Building a superpotential for the Gaussian-screened Coulomb potential, one function at a time

In the continuum in three dimensions, H = −½∇² + V(r) in atomic units, with V(r) = −e^(−0.005r²)/r. Bound the lowest level E with ℓ = 0 and with ℓ = 1 by factorizing H. Errors are relative to the binding energy.

Bounds are rounded outwards (lower ones down, upper ones up). Errors come from the printed numbers, unless stated otherwise; those marked "under" are worst cases, rounded up.

For ℓ = 0 and any φ(r), let A = d/dr − 1/r + φ. On reduced radial functions H = ½A†A + L, where L = V + ½(φ′ + 2φ/r − φ²), so E ≥ inf L (Barta), as A†A ≥ 0. If the solution of Au = 0 has a finite norm and energy, it gives the upper bound ⟨L⟩. Maximizing inf L is a convex problem. Of 27 candidate terms, each step adds the one that does best and can be rounded and proved in interval arithmetic, with near ties going to the shorter formula. A few of the others, picked by rank, are compared with it, using unrounded and uncertified optima. The tables give each step's bounds, L at a few radii, and the time to round and prove the lower bound. Errors are measured from the middle of the node count's interval.

1. Alone, a constant leaves an error of 1.5%. Using 1/(5 + r) instead would make it 12 times as large, and using e^(−0.2r) instead would make it 14 times as large. With φ = 1, L = 1/r − 0.5 − e^(−0.005r²)/r ≥ −0.5, tightest at r = 0 and ∞. Here u = r exp(−r).
2. Adding 1/(5 + r) removes 56% of the error. That gain would be 97% as large with e^(−0.2r), 29% with 1/r and under 1% with r e^(−r). With φ = 0.995 + 0.06/(5 + r), L = 0.995/r − 0.4950125 − e^(−0.005r²)/r + 0.06/(r(5 + r)) − 0.0597/(5 + r) − 0.0318/(5 + r)² ≥ −0.4959, tightest at r ≈ 0.98. Here u = r (5 + r)^(−0.06) exp(−0.995r).
3. Adding r/(25 + r²) removes 92% of the error. That gain would be 98% as large with r e^(−0.04r²), 78% with e^(−0.5r) and under 1% with 1/r. With φ = 0.98 + 0.101/(5 + r) + 0.203r/(25 + r²), L = 0.98/r − 0.4802 − e^(−0.005r²)/r + 0.101/(r(5 + r)) − 0.09898/(5 + r) + 0.3045/(25 + r²) − 0.19894r/(25 + r²) − 0.0556005/(5 + r)² − 0.020503r/((5 + r)(25 + r²)) − 0.2236045r²/(25 + r²)² ≥ −0.4929, tightest at r ≈ 1.7.
4. Adding e^(−0.2r) removes 44% of the error. That gain would be 98% as large with r e^(−0.25r²). With φ = 0.9927 + 0.3/(5 + r) + 0.125r/(25 + r²) − 0.0521e^(−0.2r), φ′ = −0.3/(5 + r)² − 0.125(5 + r)(r − 5)/(25 + r²)² + 0.01042e^(−0.2r) and L ≥ −0.49278, tightest at r ≈ 2.1.
5. Adding r e^(−0.5r) removes 97% of the error. That gain would be 97% as large with e^(−0.5r). With φ = 0.992 + 1.09/(5 + r) − 0.052r/(25 + r²) − 0.20994e^(−0.2r) + 0.008384r e^(−0.5r), φ′ = −1.09/(5 + r)² + 0.052(5 + r)(r − 5)/(25 + r²)² + 0.041988e^(−0.2r) + 0.004192(2 − r)e^(−0.5r) and L ≥ −0.492631, tightest at r ≈ 0.46, 1.6 and 4.0.

A validated node count gives −0.492625686 < E < −0.492625685.
step | lower | error | upper | error | L(0.2) | L(0.66) | L(1.3) | L(2.3) | L(5) | time
1 | −0.5 | 1.5% | −0.492592 | 0.0068% | −0.4990 | −0.4967 | −0.4935 | −0.4887 | −0.4765 | 5 ms
2 | −0.4959 | 0.66% | −0.492608 | 0.0036% | −0.4740 | −0.4948 | −0.4953 | −0.4910 | −0.4776 | 30 ms
3 | −0.4929 | 0.056% | −0.4926239 | 0.00036% | −0.49265 | −0.49283 | −0.49286 | −0.49269 | −0.48538 | 70 ms
4 | −0.49278 | 0.031% | −0.49262533 | 0.000072% | −0.49172 | −0.49276 | −0.49270 | −0.49276 | −0.48904 | 0.1 s
5 | −0.492631 | 0.0011% | −0.4926256848 | under 3×10⁻⁷% | −0.4925698 | −0.4926276 | −0.4926295 | −0.4926260 | −0.4925912 | 0.2 s

Refitting without one term multiplies the final unrounded error by 22 (a constant), 38 (1/(5 + r)), 8.7 (r/(25 + r²)), 37 (e^(−0.2r)) and 28 (r e^(−0.5r)). At step 5 the dual optimum (uncertified), the lowest-energy distribution that these terms can't rule out, puts probabilities 0.2674, 0.6604 and 0.0722 at r ≈ 0.458, 1.63 and 3.93. Its ⟨r⟩ ≈ 1.48 and ⟨V⟩ ≈ −1.00 compare with the true 1.49 and −1.00.

For ℓ = 1, L = V + ½(φ′ + 4φ/r − φ²).

1. Alone, 1/(20 + r) leaves an error of 16%. Using e^(−0.05r) instead would make it 1.1 times as large, and using a constant instead would make it 1.5 times as large. With φ = 13/(20 + r), L = −e^(−0.005r²)/r + 26/(r(20 + r)) − 91/(20 + r)² ≥ −0.119, tightest at r ≈ 3.9. Here u = r² (20 + r)⁻¹³.
2. Adding r e^(−0.0025r²) removes 97% of the error. That gain would be 99.6% as large with r e^(−0.05r). With φ = 10.3/(20 + r) + 0.0268r e^(−0.0025r²), L = 0.067e^(−0.0025r²) − 0.000067r²e^(−0.0025r²) − e^(−0.005r²)/r − 0.00035912r²e^(−0.005r²) + 20.6/(r(20 + r)) − 0.27604r e^(−0.0025r²)/(20 + r) − 58.195/(20 + r)² ≥ −0.10352, tightest at r ≈ 3.2 and 8.4. Here u = r² (20 + r)^(−10.3) exp(5.36e^(−0.0025r²)).
3. Adding r e^(−0.05r) removes 81% of the error. That gain would be 99% as large with r/(25 + r²). With φ = 10.03/(20 + r) + 0.01r e^(−0.0025r²) + 0.022714r e^(−0.05r), φ′ = −10.03/(20 + r)² + 0.00005(200 − r²)e^(−0.0025r²) + 0.0011357(20 − r)e^(−0.05r) and L ≥ −0.103121, tightest at r ≈ 2.5 and 5.7.

A validated node count gives −0.10302863 < E < −0.10302862.
step | lower | error | upper | error | L(1) | L(2.6) | L(4.4) | L(6.7) | L(10) | time
1 | −0.119 | 16% | −0.1011 | 1.9% | 0.037 | −0.108 | −0.117 | −0.102 | −0.075 | 10 ms
2 | −0.10352 | 0.48% | −0.1030246 | 0.0039% | −0.0927 | −0.10333 | −0.10331 | −0.10332 | −0.10313 | 30 ms
3 | −0.103121 | 0.090% | −0.1030271 | 0.0015% | −0.102401 | −0.103120 | −0.103103 | −0.103093 | −0.102077 | 70 ms

At step 3 the dual optimum (uncertified), the lowest-energy distribution that these terms can't rule out, puts probabilities 0.356 and 0.644 at r ≈ 2.26 and 5.91. Its ⟨r⟩ ≈ 4.61 and ⟨V⟩ ≈ −0.245 compare with the true 4.65 and −0.245.

These factorizations alone put the excitation energy between 0.389504 and 0.389604.